A conformal image of the disc, of degree 13 and with twofold symmetry

The region is the image of |z| < 1 under f = z + z³/4 + 3z⁵/20 + 3z⁷/28 + z⁹/12 + z¹¹/22 + z¹³/52. Bound the lowest eigenvalue λ of the continuum −∇² with a hard wall.

Bounds are rounded outwards (lower ones down, upper ones up). Gaps and percentages come from the printed bounds.

Here f′ = 1 + 3z²/4 + 3z⁴/4 + 3z⁶/4 + 3z⁸/4 + z¹⁰/2 + z¹²/4. As (1 − z²)f′ = 1 − z²/4 − z¹⁰/4 − z¹²/4 − z¹⁴/4 has a positive real part, f is close-to-convex and so one-to-one (Kaplan). Pulled back to the disc, with z = r exp(iθ), the problem is −∇²ψ = λ|f′|²ψ. The area is π(1 + 3/16 + 9/80 + 9/112 + 1/16 + 1/44 + 1/208) ≤ 1.47040π, so with j = 2.4048255…, Faber–Krahn gives λ ≥ j²/1.47040 ≥ 3.933. The trial state 1 − r² gives λ ≤ 1/(1/6 + 3/320 + 3/1120 + 1/896 + 1/1760 + 1/6864 + 1/43680) ≤ 5.538. The torsion function solves −∇²w₁ = |f′|² term by term:

source | term of w₁ | ∫source×w₁/π
1 | (1 − r²)/4 | 0.146039
9r⁴/16 | (1 − r⁶)/64 | 0.014554
9r⁸/16 | 9(1 − r¹⁰)/1600 | 0.006024
9r¹²/16 | 9(1 − r¹⁴)/3136 | 0.003300
9r¹⁶/16 | (1 − r¹⁸)/576 | 0.002086
r²⁰/4 | (1 − r²²)/1936 | 0.000640
r²⁴/16 | (1 − r²⁶)/10816 | 0.000117
3r²/2 × cos 2θ | (r² − r⁴)/8 × cos 2θ | 0.012634
9r⁶/8 × cos 2θ | 3(r² − r⁸)/160 × cos 2θ | 0.004051
9r¹⁰/8 × cos 2θ | 9(r² − r¹²)/1120 × cos 2θ | 0.002263
9r¹⁴/8 × cos 2θ | (r² − r¹⁶)/224 × cos 2θ | 0.001450
3r¹⁸/4 × cos 2θ | (r² − r²⁰)/528 × cos 2θ | 0.000673
r²²/4 × cos 2θ | (r² − r²⁴)/2288 × cos 2θ | 0.000166
3r⁴/2 × cos 4θ | 3(r⁴ − r⁶)/40 × cos 4θ | 0.003387
9r⁸/8 × cos 4θ | 3(r⁴ − r¹⁰)/224 × cos 4θ | 0.001420
9r¹²/8 × cos 4θ | (r⁴ − r¹⁴)/160 × cos 4θ | 0.000909
3r¹⁶/4 × cos 4θ | 3(r⁴ − r¹⁸)/1232 × cos 4θ | 0.000422
3r²⁰/8 × cos 4θ | (r⁴ − r²²)/1248 × cos 4θ | 0.000156
3r⁶/2 × cos 6θ | 3(r⁶ − r⁸)/56 × cos 6θ | 0.001260
9r¹⁰/8 × cos 6θ | (r⁶ − r¹²)/96 × cos 6θ | 0.000602
3r¹⁴/4 × cos 6θ | 3(r⁶ − r¹⁶)/880 × cos 6θ | 0.000278
3r¹⁸/8 × cos 6θ | 3(r⁶ − r²⁰)/2912 × cos 6θ | 0.000102
3r⁸/2 × cos 8θ | (r⁸ − r¹⁰)/24 × cos 8θ | 0.000509
3r¹²/4 × cos 8θ | (r⁸ − r¹⁴)/176 × cos 8θ | 0.000175
3r¹⁶/8 × cos 8θ | 3(r⁸ − r¹⁸)/2080 × cos 8θ | 0.000064
r¹⁰ × cos 10θ | (r¹⁰ − r¹²)/44 × cos 10θ | 0.000110
3r¹⁴/8 × cos 10θ | (r¹⁰ − r¹⁶)/416 × cos 10θ | 0.000030
r¹²/2 × cos 12θ | (r¹² − r¹⁴)/104 × cos 12θ | 0.000013

The last column adds up to m₁ ≤ 0.20344. The disc with the same torsional rigidity πm₁ has a lower level (Kohler-Jobin), so λ ≥ j²/√(8m₁) ≥ 4.5331. Iterate −∇²wₙ₊₁ = |f′|²wₙ exactly, with mₙ = ∫|f′|²wₙ/π and m₀ = area/π. Then wₙ has the energy m₂ₙ₋₁/m₂ₙ, an upper bound, and the variance m₂ₙ₋₂/m₂ₙ − (m₂ₙ₋₁/m₂ₙ)². From below, Payne–Rayner's (∫ψ)² ≥ (4π/λ)∫ψ² gives λ²ⁿ⁺¹ ≥ 4/m₂ₙ, and Temple can use λ₂ ≥ 7.86, twice Faber–Krahn's bound (Krahn–Szegő).

n | m₂ₙ₋₁ | m₂ₙ | variance | Payne–Rayner | Temple | upper | Temple's gap/upper | time so far
1 | 0.2034330 | 0.03750726 | 9.785 | 4.7422 | 1.407 | 5.424 | 74% | 8 ms
2 | 0.007181636 | 0.001388175 | 0.255 | 4.9195 | 5.078 | 5.1735 | 1.8% | 60 ms
3 | 0.0002691537 | 5.224444×10⁻⁵ | 0.030 | 4.9855 | 5.140 | 5.152 | 0.23% | 0.2 s

The best mixtures of the first two, three and four iterates put λ in [5.100, 5.158], [5.1468, 5.1484] and [5.148275, 5.148282]. Against the last upper bound, Faber–Krahn is 24% too low, and Kohler-Jobin 12%.